Weighted clusters for the spin-1/2 Heisenberg model on the triangle-decorated lonsdaleite lattice, J = (1, −1, 0.5, −1)

Spins 1/2 sit on the infinite lonsdaleite lattice with an extra site joined to both ends of every bond. Its 3D cell has twelve sites (A1 to A4, B1 to B6, C1, C2), and A4(−1,0,0) is A4 shifted by (−1,0,0) cells. Each cell's 24 bonds form four symmetry classes:
class 1, J₁ = 1: A1–A4, A1–A4(−1,0,0), A1–A4(0,1,0), A2–A3, A2–A3(−1,0,0), A2–A3(0,1,0) (original bonds, making sheets)
class 2, J₂ = −1: A1–B1, A1–B2, A1–B5, A2–B3, A2–B4, A2–B6, A3–B3, A3–B4(0,−1,0), A3–B6(1,0,0), A4–B1(0,−1,0), A4–B2, A4–B5(1,0,0) (making sheets)
class 3, J₃ = 0.5: A1–A2, A3–A4(0,0,1) (original bonds, making dimers)
class 4, J₄ = −1: A1–C1, A2–C1, A3–C2, A4–C2(0,0,−1) (making three-site paths)
H = Σ J Sᵢ·Sⱼ counts each bond once, with ħ = 1. Bound the ground-state energy per site, e.

Bounds are rounded outwards (lower ones down, upper ones up). Unless stated otherwise, gaps and percentages come from the printed numbers.

Let c₁, c₂, c₃, c₄ be the means of ⟨S·S⟩ over each class. Then e = 0.5 c₁ − c₂ + (1/12)c₃ − (1/3)c₄. Adding angular momenta shows −c₂ ≥ −1/4 on a bond, −c₄ ≥ −1/4 on a bond, 3c₁ ≥ −5/4 on a three-arm star (A1, A4, A4(−1,0,0), A4(0,1,0)) and 3c₁ + c₃ ≥ −3/2 on a four-arm star (A1, A2, A4, A4(−1,0,0), A4(0,1,0)). Multiplying by 1, 1/3, 1/12 and 1/12 and summing gives e ≥ −0.5625.

Any state bounds e from above. These repeat a unit along the given cell vectors, perhaps with commuting or disjoint gates on top, so that interval arithmetic can evaluate them on the infinite lattice.
optimized unit | repeated by | e ≤
twelve unentangled spins | (1,0,0) (0,1,0) (0,0,1) | −0.25 + 10⁻⁶
twelve spins with 24 commuting gates exp(−iθSᶻSᶻ), one a bond, in local axes | (1,0,0) (0,1,0) (0,0,1) | −0.2791
two 11-site and two 1-site clusters | (1,2,0) (1,0,0) (0,0,1) | −0.2733
two 11-site and two 1-site clusters joined by two 4-site gates | (1,2,0) (1,1,−1) (1,0,0) | −0.2846

For Anderson's cluster bound, spread one cell's total couplings, 6 for c₁, −12 for c₂, 1 for c₃ and −4 for c₄, over the matching terms in a cluster, to make an operator W. Averaged over its symmetry copies, ⟨W⟩ = 12e in the ground state, so e ≥ λ/12 for its lowest eigenvalue λ. The weights can be tuned, and other terms added with weights that cancel over equivalent places, since neither changes that average. These are six of 50 clusters tried with tuned weights, each the best trade-off of bound and simplicity in its size range, except V, picked as a weaker contrast:
I, a class-2 bond with five of its seven neighbours: A1, B1, A4(0,1,0), C1, A2, A4, A4(−1,0,0)
II, a class-1 bond with seven of its 13 neighbours: A1, A4, B2, C1, A2, B1(0,−1,0), B5(1,0,0), A1(1,0,0), A1(0,−1,0)
III, A1 with its eight neighbours and two further sites: A1, B2, A4, C1, A2, B1, B5, A4(−1,0,0), A4(0,1,0), C2(0,0,−1), A3(0,0,−1)
IV, a class-2 bond with its seven neighbours and four further sites: A1, B1, A4(0,1,0), C1, A2, B2, B5, A4, A4(−1,0,0), B2(0,1,0), B5(1,1,0), A1(0,1,0), A1(1,1,0)
V, a class-4 bond with four of its seven neighbours and seven further sites: A1, C1, A2, A4, A4(−1,0,0), A4(0,1,0), A3(0,0,−1), A3(−1,0,−1), A3(0,1,−1), A2(0,0,−1), B3(0,0,−1), B4(0,0,−1), B6(0,0,−1)
VI, B1 with its two neighbours and twelve further sites: B1, A1, A4(0,1,0), C1, C2(0,1,−1), A2, A3(0,1,−1), B2, B5, B2(0,1,0), B5(1,1,0), A4, A1(0,1,0), A4(−1,0,0), A1(1,1,0)

The table has certified lower bounds on e, with the number of free weights in brackets. The gap is from a row's best bound to the best trial state's energy, relative to that energy's magnitude, 0.2846.
cluster | sites | bonds by class | equal weights | tuned weights | added pair terms | added four-site terms | gap | seconds
I | 7 | 3+2+1+2 | −0.4240 | −0.3425 (3) | −0.3410 (6) | −0.3372 (21) | 18% | 0.2
II | 9 | 3+6+1+2 | −0.3379 | −0.3325 (5) | −0.3320 (9) | −0.3313 (44) | 16% | 0.6
III | 11 | 3+6+2+4 | −0.3345 | −0.3297 (8) | −0.3245 (21) | not run | 14% | 0.8
IV | 13 | 5+10+1+2 | −0.3318 | −0.3207 (8) | −0.3177 (25) | not run | 12% | 3
V | 13 | 6+6+4+2 | −0.3856 | −0.3360 (4) | −0.3360 (7) | −0.3351 (23) | 18% | 6
VI | 15 | 5+10+2+4 | −0.3298 | −0.3191 (4) | −0.3147 (12) | not run | 11% | 10
On VI, tuned weights close 24% of the gap from −0.3298 and added pair terms 9.7%. The 11 sites of III beat the 13 of V by 0.0106.

Number the sites of IV from 1 to 13. Each row's terms share its weight evenly.
for | terms | equal weight | mean in a ground state of that W | tuned weight
c₁ | 1–3 | 1.2 | −0.102 | 2.05
c₁ | 1–8, 1–9 | 2.4 | −0.436 | 2.22
c₁ | 3–12, 3–13 | 2.4 | −0.452 | 1.73
c₂ | 1–2 | −1.2 | 0.146 | −1.76
c₂ | 1–6, 1–7 | −2.4 | 0.039 | −2.59
c₂ | 2–3 | −1.2 | 0.134 | −1.83
c₂ | 3–10, 3–11 | −2.4 | 0.034 | −1.97
c₂ | 6–8, 7–9 | −2.4 | 0.098 | −2.28
c₂ | 10–12, 11–13 | −2.4 | 0.101 | −1.57
c₃ | 1–5 | 1 | −0.004 | 1
c₄ | 1–4 | −2 | 0.169 | −2.29
c₄ | 4–5 | −2 | 0.199 | −1.71
Equal weights let c₁ be −0.452 on 3–12 but −0.102 on the equivalent 1–3. Tuning gives these two terms the weights 0.87 and 2.1, and both means become −0.324 in a mixture of the tuned W's lowest states. For total Sᶻ = 1/2, 3/2, 5/2, 7/2, 9/2, W's lowest levels are −3.8486, −3.8486, −3.8476, −3.8476, −3.8109, and no other sector goes below the least of them. With these rounded weights, interval Cholesky factorization proves W ≥ −3.8486, so e ≥ −0.3208. The table's −0.3207 comes from a separate certificate, with the weights tuned to seven decimals.

That optimum still tells apart operators that the lattice makes equivalent. Added terms equalize the sets (a), (b) and (c) in turn, each the best of up to four tried, using eleven of the 17 further free weights.
set | added terms | mean just before its turn | weight
(a) | S·S on 1–10, 1–11 | −0.023 | 0.31
(a) | S·S on 2–8, 2–9 | −0.103 | 0.081
(a) | S·S on 2–12, 2–13 | −0.090 | 0.144
(a) | S·S on 3–6, 3–7 | −0.034 | 0.195
(a) | S·S on 6–9, 7–8 | −0.167 | −0.432
(a) | S·S on 10–13, 11–12 | −0.152 | −0.298
(b) | S·S on 2–6, 2–7 | 0.128 | −0.12
(b) | S·S on 2–10, 2–11 | 0.116 | −0.18
(b) | S·S on 6–7 | 0.184 | 0.166
(b) | S·S on 10–11 | 0.184 | 0.134
(c) | S·S on 1–12, 1–13 | 0.169 | −0.428
(c) | S·S on 3–8, 3–9 | 0.172 | −0.278
(c) | S·S on 8–9 | 0.198 | 0.408
(c) | S·S on 12–13 | 0.197 | 0.298
The twelve earlier weights are now 2.061, 2.241, 1.698, −2.199, −2.586, −2.103, −1.939, −1.78, −1.393, 1, −2.282, −1.718. With this rounding, W ≥ −3.8205, so e ≥ −0.3184, a gain of 0.0024. With unrounded weights, the three steps bring 27%, 36% and 37% of the gain. The table's −0.3177 comes from a separate certificate, with all 25 free weights tuned to seven decimals.

The best lower bound is the table's entry for VI with added pair terms, whose certificate isn't printed. So −0.3147 ≤ e ≤ −0.2846, which is 0.0346 to 0.0647 below the unentangled state's −0.25.
uncertified mean | optimum of cluster VI | best trial state | difference × coefficient in e
c₁ | −0.3158 | −0.2578 | 0.0290
c₂ | 0.0961 | 0.0988 | −0.0027
c₃ | 0.0250 | 0.1789 | 0.0128
c₄ | 0.1882 | 0.2156 | −0.0091
The last column adds up to 0.0300, which differs from cluster VI's gap of 0.0301 owing to rounding.

Retuning cluster IV, without added terms, at other values of J₂ gives these bounds, beside its uncertified means:
J₂ | e ≥ | c₁ | c₂ | c₃ | c₄
−1.75 | −0.4053 | −0.25 | 0.12 | 0.03 | 0.20
−1.5 | −0.3750 | −0.27 | 0.12 | −0.02 | 0.18
−1.25 | −0.3466 | −0.30 | 0.11 | −0.01 | 0.18
−0.75 | −0.2991 | −0.36 | 0.08 | 0.01 | 0.19
−0.5 | −0.2817 | −0.38 | 0.06 | 0.05 | 0.20
0 | −0.2649 | −0.41 | 0.00 | 0.08 | 0.20
Used as a trial state at another J₂, the original ground state has energy e + (c₂)(J₂ + 1), which can't be below that row's bound. Since e ≤ −0.2846, J₂ = 0 gives c₂ ≥ (−0.2649 + 0.2846)/1 ≥ 0.019 and J₂ = −1.75 gives c₂ ≤ (−0.4053 + 0.2846)/(−0.75) ≤ 0.161.